Where Temple's bound loses for ¹Σ⁺, ³Σ⁺ and ³Π in two electrons on charges 1, 3/2, 1 and 1 (line, R = 2 bohr)

Two electrons move in the continuum around fixed point charges: X(1), X(2), X(3) and X(4) lie on a line in that order, with spacing R, where R = 2. In atomic units Ĥ = h₁ + h₂ + 1/r₁₂, with h = −∇²/2 − 1/r_X(1) − (3/2)/r_X(2) − 1/r_X(3) − 1/r_X(4). Energies omit the Coulomb energy among the centres, 1/2 + 2·(3/2)/2 + 1/4 + (3/2)/4 + 1/6 ≈ 2.792. The point group is C∞v, of whose rotations about the z axis only multiples of 45° are used to sort the states. In each of the sectors ¹Σ⁺ (totally symmetric), ³Σ⁺ and ³Π (transforming like x), the levels are E₀ ≤ E₁ ≤ …, with each multiplet counted once. How is a trial function's residual spread over kinetic energy, and what does weighting it gain?

Bounds are rounded outwards (lower ones and ρ down, upper ones up), and gaps and percentages come from the printed numbers. Gaps, w and w·m are rounded up, and shares of ‖r‖² down.

Certified lower bounds on the levels of h include −2.4021 (1σ), −1.8499 (2σ), −1.4991 (3σ), −1.2560 (4σ), −1.2413 (1π), −0.9555 (2π) and −0.7308 (3π). Their sums bound the levels of Ĥ, as the repulsion is positive. Bazley's projection, 1/r₁₂ ≥ (Q r₁₂ Q)⁻¹ with Q spanned by the pairs of 35 orbitals, restores part of it:

sector | some low configurations without repulsion | Bazley's E₀ ≥ | Bazley's E₁ ≥
¹Σ⁺ | (1σ)² −4.8042, 1σ 2σ −4.2520, 1σ 3σ −3.9012 | −4.0965 | −3.7570
³Σ⁺ | 1σ 2σ −4.2520, 1σ 3σ −3.9012, 1σ 4σ −3.6581 | −3.8741 | −3.5287
³Π | 1σ 1π −3.6434, 1σ 2π −3.3576, 1σ 3π −3.1329 | −3.2437 | −3.0438

For a normalized ψ of K symmetrized correlated Gaussians, λ = ⟨Ĥ⟩ is an upper bound and r = (Ĥ − λ)ψ is the residual. If λ < ρ ≤ E₁, then (Ĥ − E₀)(Ĥ − ρ) ≥ 0, which gives Temple's E₀ ≥ λ − ‖r‖²/(ρ − λ). Even with half its kinetic energy, h is certified to stay above −4. So with T the electrons' kinetic energy and any s > 0, Ĥ + c ≥ (T + s)/2 for c = 8 + s/2. Dividing the product by Ĥ + c discounts the residual's short wavelengths, and gives the weighted bound E₀ ≥ λ − μ(ρ + c)/(ρ − λ) for a certified μ ≥ 2⟨r|(T + s)⁻¹|r⟩. Both norms are rounded up far enough to cover the rounding of λ.

Both norms come from m(t) = ⟨r|exp(−tT)|r⟩, in which kinetic energies above about 1/t are damped: ‖r‖² = m(0), and μ must be at least 2∫exp(−st)m(t)dt over t > 0. That integrand is convex, so trapezoids overestimate it, and any μ ≥ Σ w·m will do. The weight w is exp(−st) times the lengths of the intervals beside t, with 2/s for the unbounded one. Each sector's first table has m for several bases, and that sum for the largest, all rounded up. Its second compares some smaller bases' gaps with their error, estimated by the height δ of their λ above the best one.

¹Σ⁺ has ρ = −3.757, s = 2 and c = 9:

t | m, K = 16 | m, K = 64 | m, K = 256 | w | w·m
0 | 1.03 | 0.258 | 0.0439 | 2.00×10⁻⁵ | 8.78×10⁻⁷
2×10⁻⁵ | not computed | not computed | 0.00480 | 0.000100 | 4.80×10⁻⁷
0.0001 | not computed | not computed | 0.00153 | 0.000480 | 7.35×10⁻⁷
0.0005 | not computed | 0.0419 | 0.000486 | 0.00190 | 9.24×10⁻⁷
0.002 | 0.327 | 0.0177 | 0.000175 | 0.00947 | 1.66×10⁻⁶
0.01 | 0.123 | 0.00539 | 4.65×10⁻⁵ | 0.0471 | 2.20×10⁻⁶
0.05 | 0.0330 | 0.00130 | 1.01×10⁻⁵ | 0.172 | 1.74×10⁻⁶
0.2 | 0.00772 | 0.000244 | 1.62×10⁻⁶ | 0.637 | 1.04×10⁻⁶
1 | 0.000630 | 1.68×10⁻⁵ | 1.11×10⁻⁷ | 0.244 | 2.71×10⁻⁸

The sum is at most 9.69×10⁻⁶. With μ = 9.70×10⁻⁶ and λ = −4.066165 the gap is 9.70×10⁻⁶·5.243/0.309165 ≤ 0.000165, against Temple's 0.0439/0.309165 ≤ 0.142. So E₀ ∈ [−4.066330, −4.066165].

K | λ | δ | ‖r‖² | μ | Temple gap/δ | weighted gap/δ
2 | −3.905 | 0.161 | 2.17 | 0.199 | 91 | 44
4 | −3.982 | 0.0842 | 2.01 | 0.136 | 106 | 38
8 | −4.032 | 0.0342 | 1.43 | 0.0581 | 152 | 32
16 | −4.055 | 0.0112 | 1.03 | 0.0218 | 309 | 34
32 | −4.0637 | 0.00247 | 0.546 | 0.00558 | 721 | 39

³Σ⁺ has ρ = −3.529, s = 2 and c = 9:

t | m, K = 16 | m, K = 64 | m, K = 256 | w | w·m
0 | 0.852 | 0.261 | 0.0379 | 2.00×10⁻⁵ | 7.58×10⁻⁷
2×10⁻⁵ | not computed | not computed | 0.00394 | 0.000100 | 3.94×10⁻⁷
0.0001 | not computed | 0.0887 | 0.00136 | 0.000480 | 6.53×10⁻⁷
0.0005 | not computed | 0.0325 | 0.000429 | 0.00190 | 8.16×10⁻⁷
0.002 | 0.261 | 0.0129 | 0.000142 | 0.00947 | 1.35×10⁻⁶
0.01 | 0.111 | 0.00428 | 3.98×10⁻⁵ | 0.0471 | 1.88×10⁻⁶
0.05 | 0.0320 | 0.00108 | 9.33×10⁻⁶ | 0.172 | 1.61×10⁻⁶
0.2 | 0.00725 | 0.000224 | 1.52×10⁻⁶ | 0.637 | 9.69×10⁻⁷
1 | 0.000557 | 1.60×10⁻⁵ | 9.84×10⁻⁸ | 0.244 | 2.41×10⁻⁸

The sum is at most 8.46×10⁻⁶. With μ = 8.46×10⁻⁶ and λ = −3.866793 the gap is 8.46×10⁻⁶·5.471/0.337793 ≤ 0.000138, against Temple's 0.0379/0.337793 ≤ 0.113. So E₀ ∈ [−3.866931, −3.866793].

K | λ | δ | ‖r‖² | μ | Temple gap/δ | weighted gap/δ
2 | −3.700 | 0.167 | 1.95 | 0.192 | 68 | 37
4 | −3.781 | 0.0858 | 1.84 | 0.128 | 85 | 32
8 | −3.832 | 0.0348 | 1.34 | 0.0538 | 127 | 28
16 | −3.856 | 0.0108 | 0.852 | 0.0198 | 241 | 31
32 | −3.8644 | 0.00239 | 0.518 | 0.00507 | 646 | 35

³Π has ρ = −3.044, s = 2 and c = 9 (its Gaussians also reach ³Φ, which Bazley's bound puts above −2.8761):

t | m, K = 16 | m, K = 64 | m, K = 256 | w | w·m
0 | 0.532 | 0.146 | 0.0361 | 0.000100 | 3.61×10⁻⁶
0.0001 | not computed | not computed | 0.00128 | 0.000500 | 6.40×10⁻⁷
0.0005 | not computed | 0.0176 | 0.000553 | 0.00190 | 1.06×10⁻⁶
0.002 | 0.110 | 0.00783 | 0.000260 | 0.00947 | 2.47×10⁻⁶
0.01 | 0.0434 | 0.00272 | 0.000111 | 0.0471 | 5.23×10⁻⁶
0.05 | 0.0147 | 0.000832 | 3.72×10⁻⁵ | 0.172 | 6.40×10⁻⁶
0.2 | 0.00464 | 0.000193 | 8.78×10⁻⁶ | 0.637 | 5.60×10⁻⁶
1 | 0.000461 | 1.29×10⁻⁵ | 6.52×10⁻⁷ | 0.244 | 1.60×10⁻⁷

The sum is at most 2.52×10⁻⁵. With μ = 2.52×10⁻⁵ and λ = −3.236160 the gap is 2.52×10⁻⁵·5.956/0.192160 ≤ 0.000782, against Temple's 0.0361/0.192160 ≤ 0.188. So E₀ ∈ [−3.236942, −3.236160].

K | λ | δ | ‖r‖² | μ | Temple gap/δ | weighted gap/δ
2 | −3.141 | 0.0952 | 1.44 | 0.107 | 156 | 69
4 | −3.188 | 0.0482 | 0.971 | 0.0471 | 140 | 40
8 | −3.218 | 0.0182 | 0.801 | 0.0257 | 253 | 48

At most 2.72 m(t) of ‖r‖² can lie at kinetic energies T < 1/t, so the rest lies higher. That share is shown for the largest basis, using a lower bound on its ‖r‖². The table also gives the factors by which the error and the two norms fall as K grows, and the enclosure's width relative to the ionization energy (the ion's ground energy, from a separate trial function, less this level's upper bound: −2.400 + 4.066 = 1.666 for ¹Σ⁺, −2.400 + 3.866 = 1.466 for ³Σ⁺, −2.400 + 3.236 = 0.836 for ³Π).

sector | share of ‖r‖² | K | δ falls by | μ by | ‖r‖² by | width | seconds for the largest basis
¹Σ⁺ | 1 − 2.72·0.00480/0.0438 ≥ 70% at T > 50000 | 8 → 32 | 14 | 10 | 2.6 | 0.0099% | 40
³Σ⁺ | 1 − 2.72·0.00394/0.0377 ≥ 71% at T > 50000 | 8 → 32 | 15 | 11 | 2.6 | 0.0094% | 39
³Π | 1 − 2.72·0.00128/0.0359 ≥ 90% at T > 10000 | 2 → 8 | 5.2 | 4.2 | 1.8 | 0.094% | 69